A particle in a convex octagon

The vertices are A(0, 0), B(2, 0), C(4, 1), D(6, 3), E(6, 4), F(3, 6), G(1, 5) and H(0, 1). Bound the lowest eigenvalue λ of the continuum −∇² with hard walls.

Bounds are rounded outwards (lower ones down, upper ones up), and mean energies are rounded up. Gaps and errors come from the printed bounds.

Each side has a linear function d that vanishes on it, and a point's distance from it is d/|∇d|.

side | function | length | value at (3, 3) | length/distance
AB | d₁ = y | 2 | 3 | 2/3
BC | d₂ = 2y + 2 − x | √5 | 5 | 1
CD | d₃ = y + 3 − x | 2√2 | 3 | 4/3
DE | d₄ = 6 − x | 1 | 3 | 1/3
EF | d₅ = 24 − 2x − 3y | √13 | 9 | 13/9
FG | d₆ = x + 9 − 2y | √5 | 6 | 5/6
GH | d₇ = 4x + 1 − y | √17 | 10 | 17/10
HA | d₈ = x | 1 | 3 | 1/3

The area is S = 24, the perimeter P = 19.029, and the last column adds up to Q = 7.6444. As 14d₃ + 3d₅ + 5d₇ = 119, the inradius is R ≤ 119/(14√2 + 3√13 + 5√17) ≤ 2.323. With j = 2.4048255… the first zero of J₀, the classical inequalities for convex regions give:

name | inequality | bound
Hersch | λ ≥ (π/2R)² | 0.4572
Makai | λ ≥ (πP/4S)² | 0.3877
Faber–Krahn | λ ≥ πj²/S | 0.7570
Pólya–Szegő | λ ≤ j²Q/2S | 0.9211
Pólya | λ ≤ (πP/2S)² | 1.552

Next, |∇ψ|² = (1/12)(∂xψ − 3∂yψ)² + (2/3)(∂xψ)² + (1/4)(∂xψ + ∂yψ)². The longest chords in these directions are (11/7)×(1, −3) (between G and (18/7, 2/7)), (11/2)×(1, 0) (between D and (1/2, 3)) and (24/5)×(1, 1) (between A and (24/5, 24/5)). On a chord t×v, the squared derivative along v costs at least π²/t², so λ ≥ π²(49/1452 + 8/363 + 25/2304) ≥ 0.6576.

Barta's bound is the infimum of −∇²φ/φ for a positive φ. With φ = d₁^0.6 d₂^0.4 d₃^0.5 d₄^0.5 d₅^0.7 d₆^0.6 d₇^0.6 d₈^0.4 that ratio is

0.24/d₁² + 1.2/d₂² + 0.5/d₃² + 0.25/d₄² + 2.73/d₅² + 1.2/d₆² + 4.08/d₇² + 0.24/d₈² − 0.96/(d₁d₂) − 0.6/(d₁d₃) + 2.52/(d₁d₅) + 1.44/(d₁d₆) + 0.72/(d₁d₇) − 1.2/(d₂d₃) − 0.4/(d₂d₄) + 2.24/(d₂d₅) + 2.4/(d₂d₆) + 2.88/(d₂d₇) + 0.32/(d₂d₈) − 0.5/(d₃d₄) + 0.7/(d₃d₅) + 1.8/(d₃d₆) + 3/(d₃d₇) + 0.4/(d₃d₈) − 1.4/(d₄d₅) + 0.6/(d₄d₆) + 2.4/(d₄d₇) + 0.4/(d₄d₈) − 3.36/(d₅d₆) + 4.2/(d₅d₇) + 1.12/(d₅d₈) − 4.32/(d₆d₇) − 0.48/(d₆d₈) − 1.92/(d₇d₈).

Exact Bernstein coefficients on 23 triangles show it to be at least 0.642. At (3.2, 2.9), where d = (2.9, 4.6, 2.7, 2.8, 8.9, 6.4, 10.9, 3.2), it is 0.6436. This bound is below Faber–Krahn's.

Crouzeix–Raviart elements prove λ₂ ≥ 1.79, so Temple's bound is mean − variance/(1.79 − mean). The trial states are d₁d₂d₃d₄d₅d₆d₇d₈ times a polynomial. The mean energy and variance below belong to the polynomial that is best for Temple, and Rayleigh's upper bound has its own.

degree | terms | mean | variance | Temple | Rayleigh | gap/Rayleigh | time
0 | 1 | 0.9721 | 0.563 | 0.2837 | 0.9721 | 71% | 10 ms
1 | 3 | 1.0025 | 0.5504 | 0.3035 | 0.9499 | 68% | 10 ms
2 | 6 | 0.9707 | 0.4463 | 0.4259 | 0.8819 | 52% | 20 ms
4 | 15 | 0.96741 | 0.33242 | 0.5632 | 0.8564 | 34% | 30 ms
6 | 28 | 0.9700 | 0.2699 | 0.6408 | 0.8482 | 24% | 50 ms
8 | 45 | 0.96805 | 0.2316 | 0.6862 | 0.8453 | 19% | 80 ms

Lehmann–Goerisch with 1011 quintic finite-element functions gives 0.8430182 ≤ λ ≤ 0.8430193. Measured from the latter, Temple's error at degree 8 is about 69 times Rayleigh's. At H, with 166.0°, ψ grows as r^1.08, but these polynomials as r².